Order of two Bloch levels at Γ in an orthorhombic lattice with space group Pnc2

A particle in the infinite continuum has H = −∇² + V, with

V = −0.2 C₁ − 0.2 C₂ + 0.2 C₃ − 0.2 C₄
C₁ = cos x
C₂ = sin x sin y
C₃ = cos y cos z
C₄ = cos x cos y sin z

The coordinates are the phases bᵢ·r of the cell's reciprocal basis, so ∇² = ∂x² + 1.5∂y² + 2∂z², with energies in units of ħ²b₁²/2m. Reciprocal vectors G = (h, j, l) have integer entries, and |G|² = h² + 1.5j² + 2l².

At Bloch vector k = (0, 0, 0), sector A is even under (x, y, z) → (−x, y + π, z + π) and (x, −y + π, z + π). Sector B is even under (x, −y + π, z + π), and odd under (−x, y + π, z + π). Bound their lowest levels, E_A and E_B, and Δ = E_B − E_A.

Bounds and percentage ranges are rounded outwards (lower limits down, upper ones up). Percentages, and bounds on Δ for this V, come from the printed numbers.

Term by term V ≥ −(0.2×1 + 0.2×1 + 0.2×1 + 0.2×1) = −0.8, and subdividing the cell proves V ≥ v = −0.483.

Sector A has symmetrized waves of kinetic energy 0, 1, 2.5, …, of which ten are needed.

function | kinetic energy t | mean square
f₁ = 1 | 0 | 1
f₂ = cos x | 1 | 1/2
f₃ = sin x sin y | 2.5 | 1/4
f₄ = cos y cos z | 3.5 | 1/4
f₅ = cos y sin z | 3.5 | 1/4
f₆ = cos 2x | 4 | 1/2
f₇ = cos x cos y cos z | 4.5 | 1/8
f₈ = cos x cos y sin z | 4.5 | 1/8
f₉ = sin 2x sin y | 5.5 | 1/4
f₁₀ = cos 2x cos y sin z | 7.5 | 1/8

C₁f₁ = f₂
C₂f₁ = f₃
C₃f₁ = f₄
C₄f₁ = f₈
Vf₁ = −0.2 f₂ − 0.2 f₃ + 0.2 f₄ − 0.2 f₈
C₁f₂ = (1/2) f₁ + (1/2) f₆
C₂f₂ = (1/2) f₉
C₃f₂ = f₇
C₄f₂ = (1/2) f₅ + (1/2) f₁₀
Vf₂ = −0.1 f₁ − 0.1 f₅ − 0.1 f₆ + 0.2 f₇ − 0.1 f₉ − 0.1 f₁₀

So f₁ has energy θ = 0, and squared couplings (after normalization) w₂ = 0.2²/2 = 0.02, w₃ = 0.2²/4 = 0.01, w₄ = 0.2²/4 = 0.01 and w₈ = 0.2²/8 = 0.005. Orthogonal to f₁ and f₂, H ≥ t + v ≥ 2.5 − 0.483 = 2.017. So E = −0.0291 is a lower bound if the Schur complement of H − E on f₁ and f₂ is nonnegative. Each other function lowers that by at most the product of its couplings over t + v − E, which leaves [[a, b], [b, c]], with
a = 0.0291 − 0.01/2.0461 − 0.01/3.0461 − 0.005/4.0461 ≥ 0.01969
c = 0.51455 − 0.0025/3.0461 − 0.005/3.5461 − 0.005/4.0461 − 0.0025/5.0461 − 0.00125/7.0461 ≥ 0.51041
b = −0.1
As a > 0 and ac ≥ b², E_A ≥ −0.0291. From above, f₁ + u f₂ has energy (−0.2 u + 0.5 u²)/(1 + 0.5 u²), and u = 0.2 gives E_A ≤ −0.0196.

Sector B starts at t = 1, 1.5, 2.5, …, of which ten are needed.

function | t | mean square
g₁ = sin x | 1 | 1/2
g₂ = sin y | 1.5 | 1/2
g₃ = cos x sin y | 2.5 | 1/4
g₄ = sin 2x | 4 | 1/2
g₅ = sin x cos y cos z | 4.5 | 1/8
g₆ = cos 2x sin y | 5.5 | 1/4
g₇ = sin x cos 2y | 7 | 1/4
g₈ = sin 2x cos y sin z | 7.5 | 1/8
g₉ = sin 2y cos z | 8 | 1/4
g₁₀ = cos x sin 2y sin z | 9 | 1/8

C₁g₁ = (1/2) g₄
C₂g₁ = (1/2) g₂ − (1/2) g₆
C₃g₁ = g₅
C₄g₁ = (1/2) g₈
Vg₁ = −0.1 g₂ − 0.1 g₄ + 0.2 g₅ + 0.1 g₆ − 0.1 g₈
C₁g₂ = g₃
C₂g₂ = (1/2) g₁ − (1/2) g₇
C₃g₂ = (1/2) g₉
C₄g₂ = (1/2) g₁₀
Vg₂ = −0.1 g₁ − 0.2 g₃ + 0.1 g₇ + 0.1 g₉ − 0.1 g₁₀

Here θ = 1, and w₂ = 0.1² = 0.01, w₄ = 0.1² = 0.01, w₅ = 0.2²/4 = 0.01, w₆ = 0.1²/2 = 0.005 and w₈ = 0.1²/4 = 0.0025. Keeping g₁ and g₂, with E = 0.9714 below 2.5 − 0.483:
a = 0.0286 − 0.01/2.5456 − 0.01/3.0456 − 0.005/4.0456 − 0.0025/6.0456 ≥ 0.01973
c = 0.5286 − 0.02/1.0456 − 0.005/5.5456 − 0.005/6.5456 − 0.0025/7.5456 ≥ 0.50747
b = −0.1
As a > 0 and ac ≥ b², E_B ≥ 0.9714. From above, g₁ + u g₂ has energy (1 − 0.2 u + 1.5 u²)/(1 + u²), and u = 0.19 gives E_B ≤ 0.9808.

So far 0.991 ≤ Δ ≤ 1.0099, which already puts A lower. Now let P project on a sector's n functions of least kinetic energy, listed above or not. Ritz's upper bound ignores the rest. Schur's lower bound keeps the couplings to them, but lowers V to −0.483 among them. Aronszajn's lowers W = V + 0.483 ≥ 0 to WP(PWP)⁻¹PW, and also bounds the second level, which Temple's inequality needs.

sector | n | Ritz (upper) | Schur | Aronszajn | Temple | (upper − best lower)/splitting | time
A | 1 | 0.000 | −0.045 | −0.042 | −0.077 | 4.2% | 3 ms
A | 3 | −0.0235 | −0.0281 | −0.0281 | −0.0384 | 0.46% | 3 ms
A | 8 | −0.027505 | −0.027558 | −0.027558 | −0.027798 | 0.0053% | 3 ms
A | 20 | −0.0275522 | −0.0275537 | −0.0275537 | −0.0275678 | 0.00015% | 3 ms
B | 1 | 1.000 | 0.903 | 0.913 | 0.673 | 8.7% | 3 ms
B | 3 | 0.9803 | 0.9716 | 0.9717 | 0.9281 | 0.86% | 3 ms
B | 7 | 0.97326 | 0.97277 | 0.97277 | 0.96761 | 0.049% | 4 ms
B | 17 | 0.9728114 | 0.9728079 | 0.9728079 | 0.9727450 | 0.00035% | 5 ms

Hence 1.0003601 ≤ Δ ≤ 1.0003651, and A is lower. Among all the levels at this k (uncertified), E_A is band 1 and E_B is band 2.

First-order perturbation theory gives Δ = 1. Second order gives 0 − 0.02/1 − 0.01/2.5 − 0.01/3.5 − 0.005/4.5 ≈ −0.027968 for A, which is provably too low, by 0.041% to 0.042% of |Δ|. For B it gives 1 − 0.01/0.5 − 0.01/3 − 0.01/3.5 − 0.005/4.5 − 0.0025/6.5 ≈ 0.972314, which is provably too low, by 0.049% to 0.050% of |Δ|.

By Hellmann–Feynman, ⟨C⟩ is a level's slope in that term's amplitude. Every term has mean 0 in f₁ and g₁. The means in the converged states are uncertified, and the last column is proved.

term | mean in state A | in state B | Δ without the term
C₁ | 0.19 | 0.04 | [0.984, 0.985]
C₂ | 0.04 | 0.20 | [1.01, 1.02]
C₃ | −0.03 | −0.03 | [1.00, 1.01]
C₄ | 0.01 | 0.004 | [0.999, 1.000]